Three bosons in a triple well, in one dimension

Three bosons (ħ = m = 1) move in the continuum on the whole line, in the potential v(x) = −4 exp(−(x + 3)²) − 4 exp(−x²) − 4 exp(−(x − 3)²). They have the Gaussian repulsion w(r) = exp(−4r²). E is the lowest level, and E′ the second level.

Bounds, including those on v, orbital energies and Onsager's cost, are rounded outwards (lower ones down, upper ones up). Gaps come from the printed numbers.

Cutting the line at ±7 with Neumann conditions can only lower E, and v ≥ −0.001 outside. With one, two or three particles out there, their repulsion dropped and the rest bounded as below, the energy is at least −5.621 − 0.001 = −5.622, −2.830 − 2 × 0.001 = −2.832 or −3 × 0.001 = −0.003. So a lower bound for |x| < 7 holds on the whole line, up to −5.622.

Inside the cuts, orbitals 1 to 3 have energies of at least −2.830, −2.786, −2.746. Dropping w gives E ≥ −3 × 2.830 = −8.490.

Onsager: w is positive definite, so the three particles with countercharges 0.5, 0.6 and 0.5 at −3, 0 and 3 have energy ≥ 0, self-terms included. In place of their repulsion, v gains 0.5w(|x + 3|) + 0.6w(|x|) + 0.5w(|x − 3|), at a cost of ½(3 + 0.5² + 0.6² + 0.5²)w(0) + 0.6w(3) + 0.25w(6) ≤ 1.931. The new levels inside the cuts give E ≥ −3 × 2.531 − 1.931 = −9.524, worse than dropping w.

A preliminary trial state gives E ≤ −8.37. Bazley's inequality w ≥ P[P(w + c)⁻¹P]⁻¹P − c holds for any projection P and shift c > 0. If P keeps the orbital products with energy under the cutoff −8.37 + 3c, all others stay at or above −8.37, and a finite matrix gives the bound. Projected singly, the pairs in the orbitals (1,1,1), even or odd under exchange, would trade means for harmonic means:
pair | number | ⟨w⟩ | 1/⟨1/(w + 0.5)⟩ − 0.5
(1,1) even | 3 | 0.178 | 0.089
First order is about −8.490 + 3 × 0.178 ≈ −7.956. The cutoff −6.87 keeps ten states and gives −8.385. The best trial state's main configurations in the first eight orbitals have these uncertified weights.
orbitals | energy | in that matrix's lowest state | in the best trial state
(1,2,2) | −2.830 − 2 × 2.786 = −8.402 | 0.2929 | 0.3009
(1,1,1) | −3 × 2.830 = −8.490 | 0.3489 | 0.2963
(2,2,3) | −2 × 2.786 − 2.746 = −8.318 | 0.1304 | 0.1533
(1,1,3) | −2 × 2.830 − 2.746 = −8.406 | 0.1247 | 0.1219
(3,3,3) | −3 × 2.746 = −8.238 | 0.0807 | 0.1039
(1,3,3) | −2.830 − 2 × 2.746 = −8.322 | 0.0224 | 0.0233
all others | – | under 0.0005 | 0.0004

Rayleigh–Ritz with walls at ±7 gives upper bounds, and gaps are relative to w's effect, 0.112.
c | cutoff | Neumann states | lower | upper | gap | time
0.5 | −6.87 | 10 | −8.3843 | −8.3767 | 6.8% | 50 ms
1 | −5.37 | 39 | −8.3810 | −8.3770 | 3.6% | 50 ms
2 | −2.37 | 150 | −8.3787 | −8.3776 | 0.98% | 90 ms
3 | 0.63 | 374 | −8.37817 | −8.37773 | 0.39% | 0.16 s
5 | 6.63 | 1045 | −8.37792 | −8.37781 | 0.098% | 0.95 s
At the fixed cutoff 0.63, c = 0.15 gives −8.38215, c = 1.5 gives −8.37854, c = 3 gives −8.37817 and c = 3.3 gives only the omitted states' 0.63 − 3 × 3.3 = −9.27. Altogether −8.37792 ≤ E ≤ −8.37781.

The same method encloses the other states.
state | bound without w (inside the cuts) | main orbitals and weight | lower | upper | minus E
second level | −8.446 | (1,1,2), 87% | −8.0200 | −8.0172 | [0.35781, 0.36072]
third level | −8.406 | (1,1,1), 53% | −8.0139 | −8.0110 | [0.36391, 0.36692]

Other repulsions give:
w | E | E′ − E
0.1 exp(−4r²) | [−8.44877, −8.44866] | [0.05438, 0.05465]
0.25 exp(−4r²) | [−8.41593, −8.41563] | [0.08852, 0.08969]
0.5 exp(−4r²) | [−8.39318, −8.39276] | [0.17076, 0.17438]
1.5 exp(−4r²) | [−8.37219, −8.37175] | [0.52575, 0.54719]